Two-sided bounds for a Dirac particle in the tanh-regularized Coulomb potential

In the continuum in three dimensions (ħ = c = 1, unit mass), the radial Dirac equations are G′ + κG/r = (1 + E − V)F and F′ − κF/r = (1 − E + V)G, with V = −1.5 tanh(0.2r)/r. Bound the lowest level above −1 for κ = −1 (1s1/2), κ = −2 (2p3/2) and κ = 1 (2p1/2). Errors are relative to the binding energy 1 − E.

Bounds are rounded outwards (lower ones down, upper ones up). Errors come from the printed numbers.

Eliminating F shows that Q = ∫[(G′ + κG/r)²/(1 + E − V) + (1 − E + V)G²] dr vanishes on an eigenfunction. Its denominator is positive for E > −1, as V ≤ 0. Completing the square with any guess y(r) for −F/G gives Q ≥ ∫(1 + y²)(L − E)G² dr, where L = V + (1 − y² + y′ − 2κy/r)/(1 + y²). So E ≥ inf L. Since Q falls as E rises, any G with Q < 0 at a trial energy under 1 puts a level below it (Talman's minimax). Averages are taken in G². From a simple start, and with coefficients from convex optimization, each step adds the term that does best and can be rounded and proved in interval arithmetic, with near ties going to the shorter formula. A few of the others, picked by rank, are compared with it, using unrounded and uncertified optima. The tables give L at a few radii, the lower bound's error, and the time to round and prove it. Errors are measured from the middle of a validated node count's interval.

Take κ = −1 (1s1/2).
1. With y = 0.13, L = V + (0.9831 + 0.26/r)/1.0169 ≥ 0.78, tightest at r ≈ 3.6.
2. Adding r e^(−0.05r) removes 89% of the error. That gain would be 99% as large with r/√(100 + r²) and 37% with r/(0.25 + r²). With y = 0.008 + 0.0365r e^(−0.05r), y′ + 2y/r = 0.016/r + 0.001825(60 − r)e^(−0.05r) and L ≥ 0.8046, tightest at r ≈ 3.2 and 16.
3. Adding r/(100 + r²) removes 75% of the error. That gain would be 85% as large with r/(20 + r) and 11% with e^(−r). The constant drops out. With y = 0.032r e^(−0.05r) + 0.74r/(100 + r²), y′ + 2y/r = 0.0016(60 − r)e^(−0.05r) + 0.74(300 + r²)/(100 + r²)² and L ≥ 0.80681, tightest at r ≈ 4.0 and 12.
4. Adding r/√(400 + r²) removes 92% of the error. That gain would be 97% as large with r e^(−0.1r) and under 1% with r e^(−2r). With y = 0.004r e^(−0.05r) + 2.09r/(100 + r²) + 0.2249r/√(400 + r²), y′ + 2y/r = 0.0002(60 − r)e^(−0.05r) + 2.09(300 + r²)/(100 + r²)² + 0.4498(600 + r²)/(400 + r²)^(3/2) and L ≥ 0.807492, tightest at r ≈ 2.8.
A node count gives 0.80754803 < E < 0.80754804.
step | L(0.9) | L(2.5) | L(4.4) | L(6.9) | L(10) | error | time
1 | 0.954 | 0.792 | 0.784 | 0.812 | 0.848 | 14% | 20 ms
2 | 0.8208 | 0.8054 | 0.8059 | 0.8099 | 0.8095 | 1.5% | 90 ms
3 | 0.81304 | 0.80784 | 0.80686 | 0.80756 | 0.80709 | 0.38% | 0.1 s
4 | 0.807856 | 0.807497 | 0.807533 | 0.807499 | 0.807832 | 0.029% | 0.3 s
G = r e^(−0.3r) has ⟨V⟩ ≈ −0.230679 and ⟨0.3²/(1.8134 − V)⟩ ≈ 0.044055, whose sum is below −0.1866, so E ≤ 0.8134 (3.0%). G = r e^(−0.588√(r² + 64)) has ⟨V⟩ ≈ −0.235684361 and ⟨(0.588r/√(64 + r²))²/(1.807554 − V)⟩ ≈ 0.043238288, whose sum is below −0.192446, so E ≤ 0.807554 (0.0031%). The Schrödinger equation gives about 0.807952, rest mass included, which these bounds exclude even without the node count.

Take κ = −2 (2p3/2). As V ≥ −1.5/r, E ≥ √(1 − (1.5/2)²) ≥ 0.661 (145%).
1. With y = 0.17, L = V + (0.9711 + 0.68/r)/1.0289 ≥ 0.845, tightest at r ≈ 5.8.
2. Adding r/(4 + r²) removes 90% of the error. That gain would be 96% as large with r e^(−0.5r). With y = 0.274 − 0.77r/(4 + r²), y′ + 4y/r = 1.096/r − 0.77(20 + 3r²)/(4 + r²)² and L ≥ 0.8602, tightest at r ≈ 7.1 and ∞.
3. Adding r e^(−0.05r) removes 66% of the error. That gain would be 97% as large with r/(400 + r²). With y = 0.17 − 0.471r/(4 + r²) + 0.01284r e^(−0.05r), y′ + 4y/r = 0.68/r − 0.471(20 + 3r²)/(4 + r²)² + 0.000642(100 − r)e^(−0.05r) and L ≥ 0.8613, tightest at r ≈ 2.5, 6.1 and 17.
A node count gives 0.8618745 < E < 0.8618746.
step | L(2) | L(4.4) | L(6.7) | L(9.7) | L(10) | error | time
1 | 0.989 | 0.853 | 0.847 | 0.864 | 0.865 | 12% | 20 ms
2 | 0.8638 | 0.8631 | 0.8603 | 0.8617 | 0.8620 | 1.2% | 0.2 s
3 | 0.86422 | 0.86187 | 0.86136 | 0.86211 | 0.86214 | 0.42% | 0.2 s
G = r² e^(−0.34r) has ⟨V⟩ ≈ −0.191526 and ⟨0.34²/(1.8648 − V)⟩ ≈ 0.056249, whose sum is below −0.1352, so E ≤ 0.8648 (2.1%). G = r² e^(−0.53√(r² + 64)) has ⟨V⟩ ≈ −0.19491271 and ⟨(0.53r/√(64 + r²))²/(1.861893 − V)⟩ ≈ 0.05680567, whose sum is below −0.138107, so E ≤ 0.861893 (0.013%).

Take κ = 1 (2p1/2).
1. With y = −1.39/r + 0.16, y′ − 2y/r = 4.17/r² − 0.32/r and L ≥ 0.843, tightest at r ≈ 5.8.
2. Adding e^(−0.2r) removes 98% of the error. That gain would be 92% as large with r/(4 + r²). With y = −1.28/r + 0.226 − 0.3171e^(−0.2r), y′ − 2y/r = 3.84/r² − 0.452/r + 0.06342(10 + r)e^(−0.2r)/r and L ≥ 0.85948, tightest at r ≈ 2.9 and 8.1.
3. Adding r/(25 + r²) removes 86% of the error. That gain would be 98% as large with e^(−0.5r). With y = −1.367/r + 0.242 − 0.272e^(−0.2r) − 0.15909r/(25 + r²), y′ − 2y/r = 4.101/r² − 0.484/r + 0.0544(10 + r)e^(−0.2r)/r + 0.15909(25 + 3r²)/(25 + r²)² and L ≥ 0.859803, tightest at r ≈ 1.9, 4.7 and 9.6.
A node count gives 0.8598557 < E < 0.8598558.
step | L(2) | L(4.2) | L(6.6) | L(9.5) | L(10) | error | time
1 | 0.956 | 0.854 | 0.845 | 0.861 | 0.864 | 12% | 60 ms
2 | 0.86147 | 0.85982 | 0.85958 | 0.85959 | 0.85968 | 0.27% | 0.2 s
3 | 0.859805 | 0.859813 | 0.859837 | 0.859804 | 0.859807 | 0.038% | 0.3 s
G = r² e^(−0.34r) has ⟨V⟩ ≈ −0.191526 and ⟨(3/r − 0.34)²/(1.8628 − V)⟩ ≈ 0.054280, whose sum is below −0.1372, so E ≤ 0.8628 (2.1%). G = r² e^(−0.47√(r² + 36)) has ⟨V⟩ ≈ −0.19585179 and ⟨(3/r − 0.47r/√(36 + r²))²/(1.85989 − V)⟩ ≈ 0.05574103, whose sum is below −0.14011, so E ≤ 0.85989 (0.024%).

Without the node counts, the best bounds above put E(−2) − E(−1) between 0.05374 and 0.05441, and E(1) − E(−2) between −0.00209 and −0.00141, which fixes the sign of this spin–orbit splitting.